How small can Po⁺ be?

The polonium ion Po⁺ has 83 electrons and a fixed nucleus, with H = Σᵢ(−½∇ᵢ² − 84/rᵢ) + W (continuum, nonrelativistic, atomic units), where W sums 1/rᵢⱼ over 3403 pairs. What do bounds on energies prove about ⟨Σrᵢ⟩, ⟨Σrᵢ²⟩ and ⟨Σ1/rᵢ²⟩ in an exact ground state, of energy E?

Bounds are rounded outwards (lower ones down, upper ones up), as are the two percentages that pin ⟨Σ1/rᵢ²⟩. The gap and percentages come from the printed numbers.

The Hartree–Fock determinant [Xe] 4f¹⁴ 5d¹⁰ 6s² 6p³ ⁴S° gives E ≤ −20676. So for an observable A and any number t, a lower bound L on H + tA gives, in the ground state, t⟨A⟩ ≥ L − E ≥ L + 20676. Smearing the 83 electrons to Gaussians of width s lowers their repulsion, and their difference from a screening charge (charges q shaped like exp(−r²/a²)) has a positive Coulomb energy. Dropping that square gives Onsager's inequality W ≥ Σᵢu(rᵢ) − D, with u(r) = maxₛ[Σq erf(r/√(a² + s²))/r − 1/(√(2π)s)] and D = ΣΣqq′/√(π(a² + a′²)). That leaves independent electrons, whose lowest levels we add up. At t = 0, (q, a) = (4, 0.026), (15.2, 0.096), (36.2, 0.3), (26.3, 0.95) gives D ≤ 8117.91 (the unrounded sum of self-energies near 246, 960, 1743, 290 and cross terms near 690, 543, 125, 1971, 472, 1078). At a few radii, with one term for each Gaussian and the smeared electron's self-energy last, adding the terms as rounded:

r | best s | u(r) | screened charge 84 − ru
0.01 | 0.013 | 149 + 176 + 136 + 31 − 31 = 461 | 79.4
0.03 | 0.017 | 110 + 171 + 135 + 31 − 23 = 424 | 71.3
0.1 | 0.037 | 39.9 + 126.3 + 130.4 + 31.1 − 10.8 = 316.9 | 52.3
0.3 | 0.087 | 13.3 + 50.6 + 99.6 + 30.1 − 4.6 = 189.0 | 27.3
1 | 0.31 | 4.00 + 15.20 + 36.16 + 22.17 − 1.29 = 76.24 | 7.8
3 | 1.2 | 1.33 + 5.06 + 12.06 + 8.72 − 0.33 = 26.84 | 3.5

Lower bounds on the filled levels of −½∇² − 84/r + u are 1s² −3080.63, 2s² −527.41, 2p⁶ −510.01, 3s² −129.31, 3p⁶ −120.64, 3d¹⁰ −104.11, 4s² −30.83, 4p⁶ −26.90, 4d¹⁰ −19.53, 4f¹⁴ −9.39, 5s² −6.29, 5p⁶ −4.86, 5d¹⁰ −2.43, 6s² −1.28, 6p³ −0.98, so E ≥ −12921.06 − 8117.91 ≥ −21039. That gap, 363 or 1.8% of the upper bound's size, gets divided by t, so t can't be small, while a large t distorts the atom.

The virial theorem puts the kinetic energy at T ≤ 21039. Hardy's inequality gives ⟨Σ1/rᵢ²⟩ ≤ 8T ≤ 168312. Filling oscillator shells, 2 × 1.5 + 6 × 2.5 + 12 × 3.5 + 20 × 4.5 + 30 × 5.5 + 13 × 6.5 = 399.5, gives ⟨Σrᵢ²⟩ ≥ 399.5²/2T ≥ 3.7. Filling hydrogenic ones gives ⟨Σ1/rᵢ⟩ ≤ 2√((2/2 + 8/8 + 18/18 + 32/32 + 23/50)T) ≤ 613, so ⟨Σrᵢ⟩ ≥ 83²/613 ≥ 11.2. Adding tA to the one-electron potential, and refitting the screening, gives, around the best t:

A | t | L | ⟨A⟩
Σ1/rᵢ² | −0.02 | −21859 | ≤ 59150
Σ1/rᵢ² | −0.05 | −23458 | ≤ 55640
Σ1/rᵢ² | −0.1 | −28704 | ≤ 80280
Σ1/rᵢ² | 0.03 | −20040 | ≥ 21200
Σ1/rᵢ² | 0.07 | −18987 | ≥ 24128
Σ1/rᵢ² | 0.15 | −17436 | ≥ 21600
Σrᵢ | 50 | −19329 | ≥ 26.9
Σrᵢ | 100 | −17883 | ≥ 27.9
Σrᵢ | 200 | −15303 | ≥ 26.8
Σrᵢ² | 30 | −20359 | ≥ 10.5
Σrᵢ² | 70 | −19732 | ≥ 13.4
Σrᵢ² | 150 | −18739 | ≥ 12.9

With the term 70r², (q, a) = (2.5, 0.021), (10, 0.068), (24, 0.19), (46.3, 0.45) gives D ≤ 9912.61 and, per electron, the lower bounds 1s² −3045.77, 2s² −492.87, 2p⁶ −475.31, 3s² −97.08, 3p⁶ −88.33, 3d¹⁰ −71.41, 4s² 1.98, 4p⁶ 5.96, 4d¹⁰ 13.41, 4f¹⁴ 23.35, 5s² 40.51, 5p⁶ 42.53, 5d¹⁰ 46.13, 5f⁵ 50.07, so H + tA ≥ −9818.81 − 9912.61 ≥ −19732. Hence ⟨Σrᵢ²⟩ ≥ (−19732 + 20676)/70 ≥ 13.4. Compared with t = 0, this filling has 5 more in 5f, with 2 fewer in 6s and 3 fewer in 6p.

With the term 100r, (q, a) = (2.6, 0.021), (10.2, 0.069), (25.8, 0.19), (44.2, 0.44) gives D ≤ 10300.23 and, per electron, the lower bounds 1s² −3031.30, 2s² −475.60, 2p⁶ −458.69, 3s² −74.38, 3p⁶ −66.06, 3d¹⁰ −50.20, 4s² 31.66, 4p⁶ 35.50, 4d¹⁰ 42.59, 4f¹⁴ 51.78, 5s² 73.66, 5p⁶ 75.58, 5d¹⁰ 78.95, 5f⁵ 82.62, so H + tA ≥ −7582.52 − 10300.23 ≥ −17883. Hence ⟨Σrᵢ⟩ ≥ (−17883 + 20676)/100 ≥ 27.9.

The term −0.05/r² lowers the effective l of s states to √(¼ − 0.1) − ½ = −0.11. Then (q, a) = (3.6, 0.022), (14.9, 0.089), (36.2, 0.29), (27, 0.92) gives D ≤ 8274.82 and, per electron, the lower bounds 1s² −4011.87, 2s² −619.70, 2p⁶ −531.41, 3s² −149.18, 3p⁶ −124.66, 3d¹⁰ −105.27, 4s² −35.65, 4p⁶ −27.61, 4d¹⁰ −19.50, 4f¹⁴ −9.09, 5s² −7.32, 5p⁶ −4.90, 5d¹⁰ −2.33, 6s² −1.42, 6p³ −0.98, so H + tA ≥ −15182.96 − 8274.82 ≥ −23458. Hence ⟨Σ1/rᵢ²⟩ ≤ (−23458 + 20676)/(−0.05) ≤ 55640.

For comparison, per electron in the determinant's (not canonical) orbitals:

subshell | ⟨1/r²⟩ | ⟨r⟩ | ⟨r²⟩
1s | 13958 | 0.0180 | 0.000433
2s | 1571 | 0.0756 | 0.00670
2p | 525 | 0.0639 | 0.00493
3s | 362 | 0.190 | 0.0410
3p | 121 | 0.180 | 0.0376
3d | 70.6 | 0.157 | 0.0287
4s | 93.9 | 0.412 | 0.191
4p | 31.2 | 0.414 | 0.194
4d | 17.2 | 0.416 | 0.199
4f | 9.98 | 0.419 | 0.208
5s | 20.5 | 0.903 | 0.911
5p | 6.46 | 0.964 | 1.04
5d | 2.85 | 1.15 | 1.51
6s | 2.66 | 2.32 | 6.04
6p | 0.755 | 2.69 | 8.14
sum over all 83 | 37167 | 48.7 | 66.7

So ⟨Σ1/rᵢ²⟩, of which 1s supplies 75%, is pinned between 64% and 150% of the determinant's value. The bound on ⟨Σrᵢ⟩ reaches 57% (from T alone, 23%), and that on ⟨Σrᵢ²⟩, of which 6p supplies 37%, reaches 20% (from T alone, 5.5%). Neither gets an upper bound, since for t < 0 the energy is unbounded below.